Exact dimer ground states of a spin-3/2 chain with one dimer per cell

Each cell n ∈ ℤ has spins aₙ and bₙ of length 3/2 (ħ = 1), in that order. With Tₙ = aₙ + bₙ,

H = D + λV, D = Σₙ 0.5 Tₙ², V = Σₙ [aₙ·Tₙ₊₁ − aₙ₊₁·Tₙ].

Singlets on these dimers have energy 0. Bracket the range −λ₋ ≤ λ ≤ λ₊ in which no state is lower.

Bounds are rounded outwards (lower ones down, upper ones up). Percentages come from the printed bounds.

If C is a spin, or a sum of spins, outside a dimer of total spin T, and has length at most ℓ, then −r T²/2 ≤ C·T ≤ ℓ T²/2, with r = 1 for ℓ = ½ and ℓ + 1 otherwise, the triplet being the worst case. H ≥ 0 as long as each dimer's term in D pays for its terms in λV.

For λ > 0, the terms of V, grouped by dimer, obey aₙ₋₁·Tₙ − aₙ₊₁·Tₙ ≥ −(5/2 + 3/2) Tₙ²/2, so λ₊ ≥ 1/4. H is also the sum of the translates of

0.25 T₁² + 0.25 T₂² + λ[a₁·T₂ − a₂·T₁],

which on a₁…b₂ first turns negative at |λ| = 0.3007 for total spin 1, 0.4110 for 2, 0.5639 for 3 and 0.8609 for 4 (and no sooner for any other), so λ₊ ≥ 0.3.

Any state with ⟨λV⟩ < 0 wins once |λ| > ⟨D⟩/|⟨V⟩|. Trial states that gained little or nothing are left out. As a product state that repeats every cell, couple a₁ with b₂ to a singlet, so that ⟨a₁·b₂⟩ = −15/4. Per cell this has ⟨D⟩ = 15/4 and ⟨V⟩ = −15/4, so λ₊ ≤ 1. The best state of a finite run, with singlets elsewhere, gives λ₊ ≤ 0.6015 on a₁…b₂ (total spin 1) and 0.4447 on a₁…b₃ (1). Matrix-product states of bond dimension χ give λ₊ ≤ 1.0552/2.4204 ≤ 0.436 (χ = 4), 0.6568/1.8628 ≤ 0.3526 (χ = 8), 0.5011/1.4631 ≤ 0.3425 (χ = 16) and 0.5136/1.5055 ≤ 0.3412 (χ = 32). Sharing each term among its copies in a cluster, equally or optimally, gives these lower bounds on λ₊:

best cluster tried of each length | equal shares | optimized | short of 0.3412 by | time
a₁…b₂ | 0.300 | 0.300 | 12% | 0.04 s
a₁…a₃ | 0.275 | 0.306 | 10% | 0.07 s
a₁…b₃ | 0.296 | 0.320 | 6.2% | 0.5 s

So 0.32 ≤ λ₊ ≤ 0.3412. The lower bound comes from the row a₁…b₃, and the upper from the state with χ = 32, by separate certificates that are not printed.

For λ < 0, the terms of −V, grouped by dimer, obey aₙ₊₁·Tₙ − aₙ₋₁·Tₙ ≥ −(5/2 + 3/2) Tₙ²/2, so λ₋ ≥ 1/4. H is also the sum of the translates of

0.25 T₁² + 0.25 T₂² + λ[a₁·T₂ − a₂·T₁],

which on a₁…b₂ first turns negative at |λ| = 0.3007 for total spin 1, 0.4110 for 2, 0.5639 for 3 and 0.8609 for 4 (and no sooner for any other), so λ₋ ≥ 0.3.

As a product state that repeats every cell, couple b₁ with a₂ to a singlet, so that ⟨b₁·a₂⟩ = −15/4. Per cell this has ⟨D⟩ = 15/4 and ⟨V⟩ = 15/4, so λ₋ ≤ 1. Finite runs give λ₋ ≤ 0.6015 on a₁…b₂ (total spin 1) and 0.4447 on a₁…b₃ (1). Matrix-product states give λ₋ ≤ 0.9779/2.3501 ≤ 0.4162 (χ = 4), 0.5610/1.5900 ≤ 0.3529 (χ = 8), 0.4957/1.4440 ≤ 0.3433 (χ = 16) and 0.5139/1.5062 ≤ 0.3412 (χ = 32). Clusters give these lower bounds on λ₋:

best cluster tried of each length | equal shares | optimized | short of 0.3412 by | time
a₁…b₂ | 0.300 | 0.300 | 12% | 0.03 s
a₁…a₃ | 0.246 | 0.302 | 11% | 0.07 s
a₁…b₃ | 0.296 | 0.320 | 6.2% | 0.6 s

So 0.32 ≤ λ₋ ≤ 0.3412. The lower bound comes from the row a₁…b₃, and the upper from the state with χ = 32, by separate certificates that are not printed.